Bounding an observable with 2-RDM conditions: 6 electrons in 6 orbitals of acrolein with the three bonds at C3 each 8° out of plane

Acrolein (C₃H₄O, SMILES C=CC=O, with its heavy atoms numbered from the left), with the three bonds at C3 each 8° out of plane. Bond lengths in Å: C1–C2 1.33; C2–C3 1.46; C3–O 1.20. We keep 6 electrons in 6 localized RHF/6-31G orbitals, and freeze the other 24. Filled in the mean field: 1 = σ(C2–C3), 2 = π(C3–O), 3 = π(C1–C2). Empty: 4 = π*(C3–O), 5 = π*(C1–C2), 6 = σ*(C2–C3).

H = Σ h_pq E_pq + ½ Σ (pq|rs)(E_pq E_rs − δ_qr E_ps), where E_pq = a_p†a_q + b_p†b_q, and a and b annihilate up and down electrons. Our bounds are for this finite model, defined by these rounded integrals, with h_pq = h_qp, (pq|rs) = (qp|rs) = (rs|pq) and all others zero. Repulsion integrals under 10 were replaced by their mean field. All energies are in millihartree.
h11 = −2990, h22 = −2218, h33 = −2039, h44 = −2006, h55 = −1736, h66 = −1942, h12 = 9, h13 = 5, h16 = 19, h23 = −123, h24 = −157, h25 = −14, h34 = −59, h35 = 293, h45 = 11, h46 = 47, h56 = −2
(11|11) = 719, (11|22) = 357, (11|33) = 385, (11|44) = 444, (11|55) = 390, (11|66) = 651, (22|22) = 565, (22|33) = 216, (22|44) = 518, (22|55) = 212, (22|66) = 366, (33|33) = 437, (33|44) = 255, (33|55) = 456, (33|66) = 383, (44|44) = 551, (44|55) = 248, (44|66) = 450, (55|55) = 501, (55|66) = 393, (66|66) = 640
(12|12) = 12, (13|13) = 24, (14|14) = 26, (15|15) = 21, (16|16) = 153, (24|24) = 161, (26|26) = 10, (34|34) = 20, (35|35) = 135, (36|36) = 14, (45|45) = 10, (46|46) = 25, (56|56) = 19
(11|23) = 31, (11|24) = 94, (11|34) = 17, (11|35) = −113, (11|45) = 27, (22|16) = −70, (22|23) = 13, (22|24) = −94, (22|25) = 41, (22|34) = 47, (22|35) = −38, (22|45) = −13, (33|16) = 66, (33|24) = 40, (33|25) = −21, (33|34) = −38, (33|35) = −12, (33|45) = 17, (44|16) = −95, (44|23) = 25, (44|25) = 31, (44|34) = 52, (44|35) = −48, (55|16) = 82, (55|23) = −13, (55|24) = 35, (55|25) = −26, (55|34) = −45, (55|45) = 16, (66|23) = 26, (66|24) = 85, (66|34) = 12, (66|35) = −109, (66|45) = 31
(12|13) = 11, (12|14) = 17, (12|46) = −16, (13|14) = 12, (13|15) = −21, (13|36) = 12, (13|46) = −14, (13|56) = −18, (14|26) = −14, (14|46) = −23, (15|36) = −14, (15|56) = 19, (16|23) = −13, (16|24) = −32, (16|25) = −10, (16|34) = −38, (16|35) = −37, (16|45) = 13, (23|24) = 19, (23|35) = −16, (24|25) = −18, (24|45) = 19, (25|35) = −13, (26|46) = 13, (35|45) = −28, (36|56) = −15

We want two-sided bounds on A = E54, the one-electron density matrix element between π*(C3–O) and π*(C1–C2), in the lowest singlet. Which conditions matter for it? The variational 2-RDM (two-electron reduced density matrix) lower bound, or bootstrap, is a semidefinite program. Its unknowns are the one- and two-body moments (expectation values), and it minimizes ⟨H⟩ under conditions that the true state meets. The moments that it finds, the minimizer, need not be those of any state. They can be taken real, and averaged over spin rotations. We start with the sum rules ⟨N⟩ = 6, ⟨E_pq N⟩ = 6⟨E_pq⟩ and ⟨S²⟩ = 0, and with ⟨O†O⟩ ≥ 0 for every O that removes two electrons (the P condition), adds two (Q) or moves one (G). To bound A, we minimize ⟨A⟩ or ⟨−A⟩ instead, with the ceiling ⟨H⟩ ≤ −9094.00, which is just above the energy of the trial state. At each step we try further conditions, going on to larger ones, up to a limit, if none gains much. We shortlist them by their results, and from that list keep the cheapest that narrows the range at least nine tenths as much as the best. Tables also give the gain in the energy bound.

For orbital 1, say, α1 = a1†a1, β1 = b1†b1, α1′ = 1 − α1, n1 = E11, m1 = 2 − n1, S1 is its spin, and z1, s1 and d1 project on zero, single and double occupation. A configuration lists the number of electrons in each orbital. We compare with a trial state, here the lowest singlet eigenvector, at −9094.010. Its main configurations, with their weights rounded down, are 222000 90.5%, 220020 3.6%, 202200 3.6%, 022002 0.46%, 202110 0.29%, 211020 0.23%. Numbers are computed in floating point unless they are called proved. Proved bounds are rounded outwards. Unproved energies and gains can be off by 1 in their last digit, as we round them so that they add up. Working uses the printed numbers, an expectation value given without working uses the unrounded moments, and a 0 may be a small number rounded.

The trial state has ⟨A⟩ = −0.0264. Adding λA to H, made Hermitian, would change its energy by λ⟨A⟩ − ½χλ² to second order, with χ = 0.148 per hartree. So actual states with a small extra energy g can shift ⟨A⟩ by about √(2χg). P, Q and G bound the energy by −9100.800, which is g = 6.800 below the ceiling, and that suggests a range of ±0.0449. Diagonalizing H + λA for all λ shows that actual singlet states within that g shift it by −0.0535 and +0.0410 at most.

Step 1. The range is −0.0847 to 0.0155, a width of 0.1002. We always look at the end that is further from the trial state's value. Here that is the lower end, the minimizer of ⟨A⟩. We show a few of the moments, rounded, in units of 10⁻⁴. We mostly pick ones that differ a lot from the trial state's, or that A or a test below depends on.
moment | meaning | trial state | minimizer
m2 | holes in π(C3–O) | 899 | 1457
n5 | electrons in π*(C1–C2) | 883 | 1449
m1n6 | holes in σ(C2–C3) times electrons in σ*(C2–C3) | 252 | 363
m3n6 | holes in π(C1–C2) times electrons in σ*(C2–C3) | 45 | 181
n5n6 | electrons in π*(C1–C2) times electrons in σ*(C2–C3) | 29 | 184
E42 | an electron from π(C3–O) to π*(C3–O) | 536 | 671
E54 | an electron from π*(C3–O) to π*(C1–C2) | −264 | −847
Against the trial state, the minimizer changes the terms of H that move no electrons by +49.23. Among the others, it saves most on moving an electron from π*(C3–O) to π*(C1–C2) (−9.91), then a pair from π(C3–O) to π*(C3–O) (−6.21), then a pair from π(C1–C2) to π*(C1–C2) (−5.50).
With K = n4 + n5 + n6 electrons excited, ⟨K(K − 1)⟩/⟨K⟩ would be 1 for double excitations alone. It is 1.08 in the trial state and 1.30 in the minimizer, whose excitations come in larger bunches.

In the first two steps we search separately for broken equations ⟨[H, E_pq]⟩ = 0, and may reserve a numbered test for one of them, even if other kinds of test promise more. To find the other numbered tests, we scan thousands of simple inequalities at the minimizer, and pick a few that it breaks, favouring short ones with a large estimated gain. For contrast, we sometimes add one that it meets.

(1) An eigenstate's energy doesn't change to first order when π*(C3–O) is rotated into π(C3–O), so ⟨[H, E24]⟩ = 0. We write out the commutator's largest terms, with the moments as plain numbers, and add the others last.
⟨[H, E24]⟩ = ⟨−705 E42 − 94 E42² − 94 m2 + 188 z2 + 47 m2n4 + 80 m3 − 70 n5 + …⟩ = −705(0.0671) − 94(−0.4169) − 94(0.1457) + 188(0.0597) + 47(0.2356) + 80(0.1371) − 70(0.1449) + (−8.86) ≈ −7.55, which is impossible.

Erdahl's T2 condition is ⟨O†O + OO†⟩ ≥ 0 for any sum O of products of a creator followed by two annihilators. The three-body terms cancel.
(2) This tests the amplitude for moving two electrons from σ(C2–C3) and π*(C1–C2) to π(C1–C2) and σ*(C2–C3) with the T2 operators u = E51a6, v = E56a1 and w = E31a1, writing (u,v) for ⟨u†v + vu†⟩.
(u,u) = ⟨n6 + ½ m1n5 − ½ m1n6 − ½ n5n6 − 2 S1·S5⟩ = 216 + ½(154) − ½(363) − ½(184) − 2(11) = −2.5, which is already impossible
(v,v) = ⟨n6 + ½ m1n5 − ½ m1n6 − ½ n5n6 − 2 S5·S6⟩ = 216 + ½(154) − ½(363) − ½(184) − 2(−11) = 41.5
(w,w) = ⟨½ m3 + z1 − ½ m1m3⟩ = ½(1371) + 74 − ½(146) = 686.5
(u,v) = ⟨−½ n6 − ¼ m1n5 + ¼ m1n6 + ¼ n5n6 + S1·S5 − S1·S6 + S5·S6⟩ = −½(216) − ¼(154) + ¼(363) + ¼(184) + 11 − (−41) + (−11) ≈ 31
(u,w) = ⟨−½ E31E65 − ½ E61E35⟩ = −½(355) − ½(−98) = −128.5
(v,w) = ⟨½ E31E65⟩ = ½(355) = 177.5
For O = 3u − 2v + w, (O,O) = 9(−2.5) + 4(41.5) + 686.5 − 12(31) + 6(−128.5) − 4(177.5) = −1023, which is impossible. The trial state gives 264.

(3) An odd number of electrons in σ(C2–C3), π(C1–C2) and σ*(C2–C3) leaves a net spin. With Y = m1 + m3 − n6 − 1 and T = S1 + S3 + S6, Y + 2Tz is odd, so its square is at least 1, and averaging over rotations gives 3Y² + 4T² ≥ 3.
⟨Y²⟩ = ⟨1 − m1 − m3 + 3 n6 + 2 z1 + 2 z3 + 2 d6 + 2 m1m3 − 2 m1n6 − 2 m3n6⟩ = 10000 − 213 − 1371 + 3(216) + 2(74) + 2(581) + 2(79) + 2(146) − 2(363) − 2(181) = 9736
⟨T²⟩ = ⟨¾ s1 + ¾ s3 + ¾ s6 + 2 S1·S3 + 2 S1·S6 + 2 S3·S6⟩ = ¾(65) + ¾(209) + ¾(58) + 2(−17) + 2(−41) + 2(7) = 147
⟨3Y² + 4T² − 3⟩ = 3(9736) + 4(147) − 30000 = −204, which is impossible. The trial state gives 87.

T1 is like T2, but for products of three annihilators. T2′ extends T2 by letting each of its two squares add its own single annihilators, on any of the same orbitals, to O. Three sets in braces give the orbitals for each of O's three factors. Doublet or quartet limits O to that spin. The Brillouin conditions are ⟨[H, E_pq]⟩ = 0, which holds in any eigenstate.
A condition's cost is its number of Lagrange multipliers: one for an equation or inequality, and r(r + 1)/2 for each spin block with r rows, which makes 2034 for P, Q and G.
To search for good orbitals for a type of condition, we estimate the gains of many choices for the end that we look at, solve with up to three of the most promising, and list the best for that end. Other candidates may just take the orbitals of a numbered test. In all we solve with 19 conditions, and list 10. From a long list like this one we also drop some at random, but never the best of all for that end.
condition | cost | energy gain | least ⟨A⟩ | greatest ⟨A⟩ | width
(1) alone | 1 | 0.000 | −0.0846 | 0.0154 | 0.1000
(3) alone | 1 | 0.000 | −0.0846 | 0.0155 | 0.1001
(2) with any coefficients | 6 | 0.062 | −0.0836 | 0.0154 | 0.0990
Brillouin conditions | 15 | 0.000 | −0.0843 | 0.0152 | 0.0995
(3) for every choice of orbitals | 20 | 0.051 | −0.0846 | 0.0150 | 0.0996
T2 on {3,5}†{1}{1,6} | 24 | 0.548 | −0.0827 | 0.0140 | 0.0967
T2′ on {2,4}†{1,6}{1,6} | 139 | 0.998 | −0.0806 | 0.0135 | 0.0941
T1 on {2,3,5}{2,3,5}{3,4,5} | 163 | 1.299 | −0.0787 | 0.0109 | 0.0896
quartet T2 on {3,4,5}†{2,4,5}{3,4,5} | 171 | 1.014 | −0.0800 | 0.0115 | 0.0915
T2 on {1,2,3,4,5}†{1,6}{1,6} | 225 | 1.547 | −0.0767 | 0.0109 | 0.0876
The Brillouin conditions close 0% of the energy gap, and 1% of the range. We keep T2 on {1,2,3,4,5}†{1,6}{1,6}.

Step 2. We look at the lower end, the minimizer of ⟨A⟩.
moment | meaning | trial state | minimizer
m2 | holes in π(C3–O) | 899 | 1391
n5 | electrons in π*(C1–C2) | 883 | 1367
z1 | σ(C2–C3) empty | 54 | 75
m1n5 | holes in σ(C2–C3) times electrons in π*(C1–C2) | 33 | 188
E54 | an electron from π*(C3–O) to π*(C1–C2) | −264 | −767
⟨K(K − 1)⟩/⟨K⟩ is 1.30, against 1.08 in the trial state.

(4) This tests the amplitude for moving two electrons from σ(C2–C3) and π*(C1–C2) to π(C1–C2) and σ*(C2–C3) with the T1 operators u = a1b5a6, v = a1b3a6 and w = a3a6b6.
(u,u) = ⟨α1β5α6 + α1′β5′α6′⟩ = ⟨½ m1 − ¼ m1n5 − ¼ m1n6 + ¼ n5n6 − ⅓ S1·S5 + ⅓ S1·S6 − ⅓ S5·S6⟩ = 5
(v,v) = ⟨α1β3α6 + α1′β3′α6′⟩ = ⟨½ n6 + ¼ m1m3 − ¼ m1n6 − ¼ m3n6 − ⅓ S1·S3 + ⅓ S1·S6 − ⅓ S3·S6⟩ = 10
(w,w) = ⟨α3α6β6 + α3′α6′β6′⟩ = ⟨½ m3 + d6 − ½ m3n6⟩ = 623
(u,v) = ⟨−b5†b3α1′ + b5†b3α6⟩ = ⟨−⅓ E53m1 + ⅓ E53n6 + ⅙ E51E13 + ⅙ E63E56⟩ = 7
(u,w) = ⟨−a3†b6†b5a1⟩ = ⟨−⅓ E31E65 − ⅙ E61E35⟩ = −72
(v,w) = ⟨−a3†b6†b3a1⟩ = ⟨⅙ E61m3 − ⅓ E63E31⟩ = 8
For O = 8u − 4v + w, (O,O) = 64(5) + 16(10) + 623 − 64(7) + 16(−72) − 8(8) = −561, which is impossible. The trial state gives 475.

(5) This tests the amplitude for moving two electrons from σ(C2–C3) and π*(C3–O) to π(C3–O) and σ*(C2–C3) with the T2 operators u = b1†a1a6, v = b2†a1a4 and w = b3†a1a5.
(u,u) = ⟨α1β1′α6 + α1′β1α6′⟩ = ⟨½ m1 − z1 + ⅔ S1·S6⟩ = 5
(v,v) = ⟨α1β2′α4 + α1′β2α4′⟩ = ⟨½ m1 − ¼ m1m2 − ¼ m1n4 + ¼ m2n4 + ⅓ S1·S2 + ⅓ S1·S4 + ⅓ S2·S4⟩ = 574
(w,w) = ⟨α1β3′α5 + α1′β3α5′⟩ = ⟨½ m1 − ¼ m1m3 − ¼ m1n5 + ¼ m3n5 + ⅓ S1·S3 + ⅓ S1·S5 + ⅓ S3·S5⟩ = 582
(u,v) = ⟨−a6†b2†b1a4⟩ = ⟨−⅓ E21E64 − ⅙ E61E24⟩ = −73
(u,w) = ⟨−a6†b3†b1a5⟩ = ⟨−⅓ E31E65 − ⅙ E61E35⟩ = −72
(v,w) = ⟨−a5†b2†b3a4⟩ = ⟨−⅓ E23E54 − ⅙ E53E24⟩ = 291
For O = 11u + v + w, (O,O) = 121(5) + 574 + 582 + 22(−73) + 22(−72) + 2(291) = −847, which is impossible. The trial state gives 344.

(6) The spin of σ*(C2–C3) can't pair fully with σ(C2–C3) and π*(C3–O) at once. They have spin j ≤ 1, and its product with a spin ½ is at least −(j + 1)/2. So S6·(S1 + S4) ≥ −s6.
⟨s6 + S1·S6 + S4·S6⟩ = 65 + (−40) + (−15) = 10, so it holds. The trial state gives 19.3.

Braces limit O to some orbitals. We can ask that a few orbitals have a positive reduced density matrix, with only the electron numbers and spins that the other orbitals can complete. Its higher moments are new unknowns, shared with any other condition on those orbitals.
We solve with 18 conditions, and list 10.
condition | cost | energy gain | least ⟨A⟩ | greatest ⟨A⟩ | width
(6) alone | 1 | 0.000 | −0.0767 | 0.0109 | 0.0876
(5) alone | 1 | 0.103 | −0.0763 | 0.0106 | 0.0869
Brillouin conditions | 15 | 0.042 | −0.0760 | 0.0107 | 0.0867
T1 on {6}{1,6}{3,5} | 24 | 0.100 | −0.0759 | 0.0105 | 0.0864
T2′ on {1,2} | 81 | 0.000 | −0.0767 | 0.0109 | 0.0876
density matrix of {3,4,5} | 105 | 0.417 | −0.0743 | 0.0072 | 0.0815
T1 on {3,5}{2,3,4}{2,4,5} | 181 | 1.255 | −0.0696 | 0.0058 | 0.0754
T2 on {1,2,3}†{1}{4,5,6} | 216 | 0.193 | −0.0759 | 0.0096 | 0.0855
T1 on {1,3,5,6} | 220 | 0.455 | −0.0738 | 0.0091 | 0.0829
T1 on {2,3,4,5} | 220 | 1.472 | −0.0683 | 0.0049 | 0.0732
We keep T1 on {2,3,4,5}.

Step 3. We look at the lower end, the minimizer of ⟨A⟩.
moment | meaning | trial state | minimizer
d6 | σ*(C2–C3) doubly occupied | 52 | 67
m2 | holes in π(C3–O) | 899 | 1272
n5 | electrons in π*(C1–C2) | 883 | 1266
E54 | an electron from π*(C3–O) to π*(C1–C2) | −264 | −683
E21E64 | electrons from σ(C2–C3) to π(C3–O) and from π*(C3–O) to σ*(C2–C3) | 189 | 271
⟨K(K − 1)⟩/⟨K⟩ is 1.27, against 1.08 in the trial state.

(7) This tests the amplitude for moving two electrons from σ(C2–C3) and π*(C3–O) to π(C3–O) and σ*(C2–C3) with the T2 operators u = b6†a1a6, v = b4†a2a6 and w = b6†a1a4.
(u,u) = ⟨α1α6β6′ + α1′α6′β6⟩ = ⟨½ n6 − d6 + ⅔ S1·S6⟩ = 5
(v,v) = ⟨α2β4′α6 + α2′β4α6′⟩ = ⟨½ n6 + ¼ m2n4 − ¼ m2n6 − ¼ n4n6 + ⅓ S2·S4 + ⅓ S2·S6 + ⅓ S4·S6⟩ = 545
(w,w) = ⟨α1α4β6′ + α1′α4′β6⟩ = ⟨½ n4 − ¼ m1n4 + ¼ m1n6 − ¼ n4n6 + ⅓ S1·S4 + ⅓ S1·S6 + ⅓ S4·S6⟩ = 597
(u,v) = ⟨−a2†b6†b4a1⟩ = ⟨−⅓ E21E64 − ⅙ E61E24⟩ = −74
(u,w) = ⟨a6†a4 − a6†a4α1′ − a6†a4β6⟩ = ⟨½ E64 − ½ E64n6 − ⅙ E64m1 − ⅙ E61E14⟩ = −49
(v,w) = 0
For O = 15u + 2v + w, (O,O) = 225(5) + 4(545) + 597 + 60(−74) + 30(−49) + 4(0) = −2008, which is impossible. The trial state gives 1593.

A triangle inequality says that the probabilities of an occupation pattern on three spin orbitals and of its opposite have a nonnegative sum.
We solve with 26 conditions, and list 10.
condition | cost | energy gain | least ⟨A⟩ | greatest ⟨A⟩ | width
(7) with any coefficients | 6 | 0.060 | −0.0678 | 0.0049 | 0.0727
Brillouin conditions | 15 | 0.054 | −0.0676 | 0.0046 | 0.0722
T1 on {1,2,4,6} | 220 | 0.556 | −0.0649 | 0.0027 | 0.0676
density matrices of {1,2,6}, {1,4,5}, {1,4,6} and {4,5,6} | 420 | 0.255 | −0.0663 | 0.0038 | 0.0701
T2 on {1,4,6} | 423 | 0.071 | −0.0679 | 0.0046 | 0.0725
all triangle inequalities | 440 | 0.000 | −0.0683 | 0.0049 | 0.0732
T1 on {1,3,4,5,6} | 875 | 1.104 | −0.0606 | 0.0003 | 0.0609
quartet T2 on {1,2,3,5,6}†{1,4,5,6}{3,4,5,6} | 1275 | 1.075 | −0.0613 | −0.0004 | 0.0609
all of T1 | 2695 | 2.795 | −0.0454 | −0.0101 | 0.0353
T2′ on {1,2,4,5,6}†{1,6}{1,2,4,6} | 2810 | 0.938 | −0.0612 | 0.0013 | 0.0625
We keep all of T1.

For comparison, we add whole conditions to P, Q and G in place of ours.
condition | cost | energy gap | width | width with the Brillouin conditions too
all of T1 | 2695 | 0.976 | 0.0353 | 0.0352
all of T2′ | 30201 | 0.141 | 0.0134 | 0.0134

For the conditions that we kept, the Lagrange multipliers write A and −A as constants plus terms with nonnegative expectation values (sum-of-squares certificates, too long to print). Rounding them and the trial state, checking in exact arithmetic and rounding the result outwards proves −0.0455 ≤ ⟨A⟩ ≤ −0.0100.